Particular solutions in a notched heptagon

The vertices are A(6, 0), B(7, 4), C(5, 6), D(2, 3), E(3, 6), F(0, 3) and G(0, 1), anticlockwise. Enclose the lowest eigenvalues of the continuum −∇² with hard walls.

Bounds are rounded outwards (lower ones down, upper ones up), and the relative error ε is rounded up.

In polar coordinates about a corner, with θ = 0 on the next side and continuous across the polygon, write [ν] = J_ν(0.955r) sin νθ. If ν is a multiple of 180°/angle, this vanishes on both adjacent sides. The sum u of the terms below solves −∇²u = 0.955²u exactly, and is fitted to be small on the walls. Every fit starts from an accurate finite-element estimate of the level.

corner | angle | terms | r, θ at (4.5, 2.5) | value there
A | 94.57° | −1.29[1.903] − 1.01[3.807] | 2.915, 45.0° | −0.6495
B | 120.96° | 0.83[1.488] + 0.25[2.976] | 2.915, 76.0° | 0.3381
C | 90° | −1.02[2] | 3.536, 36.9° | −0.4621
D | 333.43° | 0.49[0.540] − 0.69[1.080] + 0.65[1.620] − 0.02[2.159] + 0.48[2.699] − 0.13[3.239] + 0.08[3.779] | 2.550, 277.1° | 0.7977
E | 26.57° | 2.47[6.776] | 3.808, 68.2° | 0.0279
F | 135° | 0.42[4/3] − 0.31[8/3] | 4.528, 83.7° | 0.0817
G | 99.46° | −0.68[1.810] + 2.38[3.619] | 4.743, 27.9° | 0.8657

side | u at its midpoint, corner by corner | proved bound on its size along the side
AB | −0.264 − 0.070 − 0.123 − 0.136 + 0.620 = 0.027 | 0.040
BC | −0.370 + 0.222 + 0.009 − 0.085 + 0.260 = 0.036 | 0.043
CD | −0.155 + 0.352 + 0.0001 + 0.167 − 0.326 ≈ 0.038 | 0.043
DE | 0.298 + 0.138 + 0.229 + 0.131 − 0.837 = −0.041 | 0.048
EF | 0.559 − 0.108 + 0.309 + 0.106 − 0.878 = −0.012 | 0.048
FG | 0.288 − 0.171 − 0.059 − 0.189 + 0.106 = −0.025 | 0.028
GA | −0.212 + 0.112 + 0.283 − 0.171 − 0.019 = −0.007 | 0.061

On the disc of radius 2.05 about (4.5, 2.5), the angular mean of u is 1.000 J₀(0.955r), whose square integrates to 1.000²π×2.05²(J₀² + J₁²), with J₀ = 0.248 and J₁ = 0.579 at the rim. So ‖u‖ ≥ 2.28. Then ε = (wall maximum)√area/‖u‖ ≤ 0.061√27.5/2.28 ≤ 0.15, and Moler–Payne puts a level between 0.955²/(1 ± ε), in [0.79, 1.08]. It is λ₁, since finite elements prove λ₂ ≥ 1.80. Longer sums, with the wavenumber refitted, give:

terms | relative error ε | lower | upper | time
24 | 0.0063 | 0.933 | 0.946 | 0.3 s
32 | 0.0021 | 0.9375 | 0.9415 | 0.4 s
40 | 0.00054 | 0.9389 | 0.9401 | 0.5 s
48 | 0.00013 | 0.93937 | 0.93962 | 0.6 s

With one corner left out and all 40 terms placed at the others, ε is useless without D (ν = 0.540), 0.016 without B (ν = 1.488), 0.0056 without F (ν = 4/3), 0.0019 without A (ν = 1.903), 0.00082 without G (ν = 1.810), 0.00079 without E (ν = 6.776) and 0.00075 without C (ν = 2).

Higher levels are enclosed in the same way, and numbered by finite-element bounds on their neighbours.

level | the one before ≤ | the next ≥ | ε, 48 terms | enclosure
2 | 0.940 | 2.35 | 0.00068 | 1.8362 to 1.8388
3 | 1.84 | 2.86 | 0.00067 | 2.3978 to 2.4011
4 | 2.40 | 3.77 | 0.00084 | 2.9121 to 2.9171